Certified bond orders and charges of 7-azaindole in the Hubbard model

The molecule is C₇H₆N₂, with the SMILES c1cnc2[nH]ccc2c1. Its nine heavy atoms, numbered in that order, have one π orbital each, and the 10 bonds are 1–2–…–9, 1–9 and 4–8. The Hamiltonian is H = −t Σ hᵢⱼ + Σ εᵢnᵢ + U Σ nᵢ↑nᵢ↓, where hᵢⱼ = Σσ (c†ᵢσ cⱼσ + h.c.) hops along a bond. Here t = 1 and U = 2, so energies are in units of t. The site energy εᵢ is −0.5 on nitrogen 3, −2.5 on nitrogen 5, and 0 elsewhere.

Consider the lowest state of this finite lattice model with 10 π electrons and total spin S = Sᶻ = 0, or the equal mixture if there are several. We bound its expectation values of 12 local operators X, such as h₆₇, n₅, n₂↑n₂↓ and S₆·S₇. A bond's order is ⟨hᵢⱼ⟩/2.

Bounds are rounded outwards (lower ones down, upper ones up). Ratios and percentages come from the printed numbers.

The Hückel levels are −3.278, −2.017, −1.456, −0.976, −0.637, 0.737, 1.100, 1.419 and 2.108, so 10 free electrons close a shell below a gap of 1.374. Atom by atom, the frontier orbitals are (0.05, 0.35, 0.17, −0.33, −0.13, 0.56, 0.49, −0.25, −0.32) at −0.637 and (0.12, 0.44, −0.44, 0.11, 0.10, −0.42, 0.22, 0.26, −0.53) at 0.737. A Lanczos vector of spin 0 over 15,876 determinants shows that the lowest singlet has ⟨H⟩ ≤ −11.4316, against −10.9044 for the best determinant found, a correlation energy of 0.5272. So that singlet's ⟨X⟩ lies between the least and greatest values over all moments that obey its ceiling on ⟨H⟩, make ⟨A†B⟩ a positive semidefinite matrix, and have ⟨A†Z⟩ = 0 for Z = Σnᵢ − 10 and the total Sᶻ and S⁺. They are also invariant under spin rotations. A and B run over 1, cᵢσ, nᵢ, nᵢ↑nᵢ↓, cᵢ↑cᵢ↓ and the spins Sᵢ and the families below, together with adjoints, spin-rotated images and i ↔ j.

level | added | moments | ⟨H⟩ ≥ | room under the ceiling | room/correlation energy | seconds for all X
1 | nᵢ↓cᵢ↑ on the 9 atoms | 378 | −11.7075 | 0.2759 | 52% | 5.8
2 | Sᶻᵢcⱼ↑ + S⁻ᵢcⱼ↓ on the 10 bonds | 825 | −11.5503 | 0.1187 | 23% | 26
3 | nᵢcⱼ↑ on the 10 bonds; c†ᵢσ cⱼσ′ and cᵢσ cⱼσ′ on the 10 bonds | 1974 | −11.5275 | 0.0959 | 18% | 220
4 | stationarity conditions, ⟨[H, A†B]⟩ = 0, true of any eigenstate, for A and B of the form cᵢ↑ or nᵢ↓cᵢ↑ | 2062 | −11.5257 | 0.0941 | 18% | 220

Each end of each interval on ⟨X⟩ has its own verified certificate.

X | free electrons | level 1 | level 2 | level 3 | level 4 | trial state
h₁₂ | 1.289 | [0.53, 1.70] | [0.78, 1.56] | [0.833, 1.521] | [0.976, 1.381] | 1.200
h₁₉ | 1.388 | [0.63, 1.76] | [0.90, 1.64] | [0.956, 1.608] | [1.095, 1.488] | 1.332
h₂₃ | 1.335 | [0.61, 1.74] | [0.88, 1.62] | [0.930, 1.581] | [1.073, 1.456] | 1.308
h₄₅ | 0.715 | [0.21, 1.29] | [0.44, 1.14] | [0.478, 1.099] | [0.673, 0.911] | 0.798
h₆₇ | 1.665 | [0.79, 1.85] | [1.13, 1.77] | [1.176, 1.744] | [1.300, 1.619] | 1.530
h₆₇ − h₄₅ | 0.950 | [−0.16, 1.40] | [0.18, 1.17] | [0.249, 1.131] | [0.466, 0.887] | 0.732
n₄ | 0.918 | [0.63, 1.34] | [0.75, 1.22] | [0.773, 1.188] | [0.913, 1.046] | 0.980
n₅ | 1.803 | [1.41, 1.94] | [1.53, 1.89] | [1.555, 1.872] | [1.665, 1.781] | 1.735
n₂↑n₂↓ | 0.218 | [0.01, 0.42] | [0.05, 0.32] | [0.065, 0.305] | [0.126, 0.233] | 0.174
n₅↑n₅↓ | 0.813 | [0.44, 0.95] | [0.55, 0.89] | [0.578, 0.875] | [0.675, 0.791] | 0.746
S₄·S₅ | −0.048 | [−0.47, 0.47] | [−0.192, 0.009] | [−0.170, −0.001] | [−0.133, −0.022] | −0.069
S₆·S₇ | −0.260 | [−0.66, 0.66] | [−0.51, −0.18] | [−0.485, −0.207] | [−0.408, −0.258] | −0.355

Level 2 proves that bond 6–7 has a higher order than 4–5. No level proves that the interaction lowers ⟨n₂↑n₂↓⟩, that the interaction lowers ⟨S₆·S₇⟩ or that atom 4 has a positive π charge, as in the trial state. Subtracting level 4's intervals of h₆₇ and h₄₅ would give [0.389, 0.946], 1.32 times as wide as bounding the difference itself. Stationarity narrows the intervals by 34% for S₄·S₅ up to 68% for n₄.

A worse trial state raises the ceiling. At level 3 the interval for h₄₅ then grows like this:

ceiling raised by | room | interval | width/√room
0 | 0.0959 | [0.478, 1.099] | 2.0
0.1 | 0.1959 | [0.332, 1.220] | 2.0
0.3 | 0.3959 | [0.120, 1.382] | 2.0
1 | 1.0959 | [−0.379, 1.700] | 2.0

From the first row to the third, the width goes as the room to the power 0.50, near the ½ expected if the least energy at fixed ⟨X⟩ is quadratic in ⟨X⟩.